Certifying the spin gap of 2,6-naphthoquinodimethane in the Hubbard model

The molecule is C₁₂H₁₀, with the SMILES C=C1C=CC2=CC(=C)C=CC2=C1. Its 12 carbons, numbered in that order, have one π orbital each, and the 13 bonds are 1–2–…–8, 9–10–11–12, 2–12, 5–11 and 7–9. The Hamiltonian is H = −t Σ hᵢⱼ + U Σ nᵢ↑nᵢ↓, where hᵢⱼ = Σσ (c†ᵢσ cⱼσ + h.c.) hops along a bond. Here t = 1 and U = 2, so energies are in units of t.

For 12 π electrons in this finite lattice model, E(S) is the lowest energy with total spin S. Which spin lies lowest, and by how much?

Bounds are rounded outwards (lower ones down, upper ones up). Gaps and percentages come from the rounded numbers.

The Hückel levels are ±2.35805, ±1.85232, ±1.32857, ±1.31089, ±0.69979 and ±0.18785, so 12 free electrons close a shell below a gap of 0.37570. Atom by atom, the frontier orbitals are (0.54, 0.10, −0.19, −0.14, 0.16, 0.33, −0.10, −0.54, 0.19, 0.14, −0.16, −0.33) at −0.18785 and (0.54, −0.10, −0.19, 0.14, 0.16, −0.33, −0.10, 0.54, −0.19, 0.14, 0.16, −0.33) at 0.18785. Atoms 1, 3, 5, 7, 10 and 12 form one sublattice, against six in the other, so Lieb's theorem gives S = 0, but not the size of the gap. The table has the first four of the seven possible spins.

S | multiplets | free electrons | E(S) ≤ (Lanczos vector)
0 | 226,512 | −15.47 | −10.471
1 | 382,239 | −15.10 | −10.305
2 | 196,625 | −13.70 | −9.343
3 | 44,044 | −11.08 | −7.575

The trial states suggest Δ = E(1) − E(0) ≈ 0.166, but a positive lower bound on Δ needs a lower bound on E(1) above −10.471. We minimize ⟨H⟩ over moments for which ⟨A†B⟩ is a positive semidefinite matrix, and verify the dual solution in interval arithmetic. The sector enters as ⟨A†Z⟩ = 0 for Z = Σnᵢ − 12 and the total Sᶻ − S and S⁺, which annihilate a multiplet's top state. Moments are averaged over particle–hole conjugation and the symmetry (1↔8, 2↔7, 3↔9, 4↔10, 5↔11, 6↔12). Rung 0 draws A and B from 1, cᵢσ, nᵢ, nᵢ↑nᵢ↓, cᵢ↑cᵢ↓ and the spins Sᵢ, and each later rung adds a family, all together with adjoints, spin-rotated images and i ↔ j.

rung | added | moments | seconds | E(0) ≥ | E(1) ≥ | Δ ≥ | Δ ≤
0 | – | 171 and 294 | 0.3 | −15.475 | −15.100 | −4.629 | 5.170
1 | nᵢ↓cᵢ↑ on the 12 atoms | 222 and 396 | 0.3 | −11.092 | −10.796 | −0.325 | 0.787
2 | Sᶻᵢcⱼ↑ + S⁻ᵢcⱼ↓ on the 13 bonds | 427 and 827 | 1.6 | −10.767 | −10.537 | −0.066 | 0.462
3 | Sᶻᵢcₖ↑ + S⁻ᵢcₖ↓ on the 18 pairs i, k two bonds apart | 956 and 1918 | 10 | −10.628 | −10.465 | 0.006 | 0.323
4 | nᵢcⱼ↑ on the 13 bonds | 1435 and 2932 | 32 | −10.617 | −10.445 | 0.026 | 0.312
5 | c†ᵢσ cⱼσ′ and cᵢσ cⱼσ′ on the 13 bonds | 1689 and 3456 | 48 | −10.614 | −10.441 | 0.030 | 0.309

Rung 3 is the first to prove Δ > 0, and the last bracket is 168% as wide as the expected gap. For the other spins, rung 1 without the condition on S⁺ gives E(S) ≥ −9.811 for all S ≥ 2. So the ground state is a singlet, and these bounds put every other spin at least 0.030 higher. The differences of each rung's two lower bounds, 0.296, 0.230, 0.163, 0.172 and 0.173 from rung 1 on, are only estimates. At rung 3, a rotation-invariant mixture with only ⟨S²⟩ ≥ 2 has 956 moments and gives E(1) ≥ −10.627, a loss of 0.162. Keeping Sᶻ = 1 but dropping the condition on S⁺ gives −10.465, with no loss at these digits.

Some uncertified moments at rung 5, beside the symmetry-averaged trial states', are:

moment | S = 0, optimum | S = 0, trial | S = 1, optimum | S = 1, trial
⟨Sᶻ₁⟩ | 0.000 | 0.000 | 0.339 | 0.359
⟨Sᶻ₂⟩ | 0.000 | 0.000 | −0.029 | −0.035
⟨Sᶻ₃⟩ | 0.000 | 0.000 | 0.047 | 0.042
⟨Sᶻ₄⟩ | 0.000 | 0.000 | 0.011 | −0.002
⟨Sᶻ₅⟩ | 0.000 | 0.000 | 0.016 | 0.015
⟨Sᶻ₆⟩ | 0.000 | 0.000 | 0.117 | 0.120
⟨h₁₂⟩ | 1.218 | 1.252 | 1.032 | 1.012
⟨h₂₃⟩ | 0.924 | 0.904 | 0.992 | 0.989
⟨h₂,₁₂⟩ | 1.019 | 1.007 | 1.129 | 1.164
⟨h₃₄⟩ | 1.456 | 1.477 | 1.372 | 1.404
⟨h₄₅⟩ | 0.946 | 0.934 | 1.024 | 1.016
⟨h₅₆⟩ | 1.232 | 1.241 | 1.076 | 1.056
⟨h₅,₁₁⟩ | 0.900 | 0.913 | 0.983 | 1.024
electrons per orbital at −0.69979 | 1.883 | 1.898 | 1.855 | 1.900
electrons per orbital at −0.18785 | 1.574 | 1.613 | 1.053 | 1.004
electrons per orbital at 0.18785 | 0.426 | 0.387 | 0.947 | 0.996
electrons per orbital at 0.69979 | 0.117 | 0.102 | 0.145 | 0.100

For other values of U the first rungs give these lower bounds on Δ.

U | E(0) ≤ | E(1) ≤ | difference | rung 1 | rung 2 | rung 3
1 | −12.731 | −12.503 | 0.228 | 0.065 | 0.141 | 0.173
4 | −7.215 | −7.076 | 0.139 | −0.919 | −0.365 | −0.202
8 | −4.107 | −4.002 | 0.105 | −1.078 | −0.452 | −0.213
16 | −2.136 | −2.079 | 0.057 | −0.728 | −0.288 | −0.102